Two-sided bounds on the ionization energies of HCaF

HCaF is linear, in the order H–Ca–F along z. It has Ca–H = 2.07 Å and Ca–F = 1.97 Å. Ĥ is the Coulomb Hamiltonian of 8 electrons (22 more are frozen) in 8 orbitals: 8σ² 3π⁴ 9σ² of Hartree–Fock (RHF) in cc-pVDZ, and the 4 virtual combinations closest to the ANO-RCC-MB space. Its rounded integrals define a finite-basis problem, not the continuum one. Energies are in eV, with totals counted from E(RHF) = −776.832 Eh. The Fock levels are 8σ −14.67 (97% on F), 3π −14.31 (99% on F), 9σ −8.94 (65% on H), 4π 1.96 (99% on Ca), 10σ 2.62 (90% on Ca) and 11σ 8.09 (72% on Ca). Percentages are uncertified weights of orbitals on atoms and, below, of vectors in excitations i → a of the RHF determinant (only the largest are listed).

ψ is the lowest of 492 ¹A₁ states (in C₂v). Bound the vertical ionization energies I₁ ≤ I₂ ≤ …, counted within each symmetry, to ²A₁ and ²B₂ states of HCaF⁺ in the same orbitals, with trial spaces of up to n + 1 holes and n particles (1h, 2h1p, …) and sharp floors under higher levels. Bounds are rounded outwards. Widths are taken from the printed bounds; other table entries, intermediate steps and diagnostics use unrounded values.

As exceptions, the intervals for I + ε and comparisons between bounds come from the printed numbers. In the tables, the Ritz value θ₁ is an upper bound, and so is rounded up.

A converged Temple bound fixes ψ's energy at −0.3387. Counted from there, Ritz values θ_j are upper bounds on I_j. Let W be the Gram matrix of their residuals, with W₁₁ = σ₁². Let β_m be level m + 1, rounded down after an untimed diagonalization and proved by a Cholesky factorization, so that I_(m+1) ≥ β_m. If θ_m < β_m, the eigenvalues of the m×m matrix θ_j δ_jk − W_jk/√((β_m − θ_j)(β_m − θ_k)) are lower bounds on I₁ to I_m (Lehmann; Temple for m = 1).

²A₁ has 616 states, beginning with 92% 9σ hole, 92% 8σ hole, 83% 8σ 9σ → 10σ and 59% 3π 9σ → 4π, and β₁ = 14.04, β₂ = 17.02 and β₃ = 17.91. The bare 9σ hole has θ = 8.939 + 0.339, and 93% of its variance is from 2h1p terms; its largest part is 60% 9σ² → 11σ. At 2h1p, θ₁ = 8.307, θ₂ = 14.443, W₁₁ = 0.9693, W₂₂ = 6.842 and |W₁₂| = 0.4601. Temple gives I₁ ≥ 8.307 − 0.9693/(14.04 − 8.307) ≈ 8.13. For m = 2 the diagonal is 8.307 − 0.9693/8.713 = 8.20 and 14.443 − 6.842/2.577 = 11.79, and the coupling 0.4601/√(8.713×2.577) = 0.0971, so I₁ ≥ 8.19 and I₂ ≥ 11.79.
space | size | ms | θ₁ | σ₁ | I₁ ≥ (m = 1) | I₁ ≥ (m = 2) | I₁ ≥ (m = 3) | I₂ without β₁
1h | 2 | 2 | 9.28 | 3.58 | 6.59 | 5.23 | – | [7.65, 15.01]
2h1p | 22 | 2 | 8.31 | 0.985 | 8.13 | 8.19 | – | [11.79, 14.45]
3h2p | 112 | 3 | 8.280 | 0.398 | 8.252 | 8.261 | 8.263 | [13.86, 14.07]
4h3p | 308 | 9 | 8.2768 | 0.0641 | 8.2760 | 8.2762 | 8.2763 | [14.0449, 14.0493]
At 3h2p, m = 3 is 1.6 times as tight as Temple.

²B₂ has 588 states, beginning with 93% 3π hole, 92% 3π 9σ → 10σ, 82% 3π 9σ → 10σ and 82% 8σ 9σ → 4π, and β₁ = 16.74, β₂ = 17.59 and β₃ = 18.19. The bare 3π hole has θ = 14.306 + 0.339, and 66% of its variance is from 2h1p terms; its largest part is 60% 3π² → 4π. At 2h1p, Temple gives I₁ ≥ 14.166 − 2.602²/(16.74 − 14.166) ≈ 11.53.
space | size | ms | θ₁ | σ₁ | I₁ ≥ (m = 1) | I₁ ≥ (m = 2) | I₁ ≥ (m = 3)
1h | 1 | 1 | 14.65 | 4.20 | 6.21 | – | –
2h1p | 17 | 2 | 14.17 | 2.60 | 11.53 | – | –
3h2p | 103 | 2 | 13.79 | 0.811 | 13.56 | 13.60 | 13.59
4h3p | 294 | 6 | 13.7676 | 0.110 | 13.7634 | 13.7643 | 13.7647
5h4p | 485 | 16 | 13.7674 | 0.0130 | 13.7673 | 13.7673 | 13.7673
At 4h3p, m = 3 is 1.4 times as tight as Temple.

The best bounds, including those from β, compare with Koopmans' theorem (ε is the Fock level, as rounded) as follows, for the distinct tabulated levels enclosed to within 2 eV:
state | largest part | I | width/I | Koopmans' −ε | I + ε
1 ²A₁ | 92% 9σ hole | [8.2763, 8.2768] | 0.0060% | 8.94 | [−0.6637, −0.6632]
1 ²B₂ | 93% 3π hole | [13.7673, 13.7674] | 0.00073% | 14.31 | [−0.5427, −0.5426]
2 ²A₁ | 92% 8σ hole | [14.0449, 14.0493] | 0.031% | 14.67 | [−0.6251, −0.6207]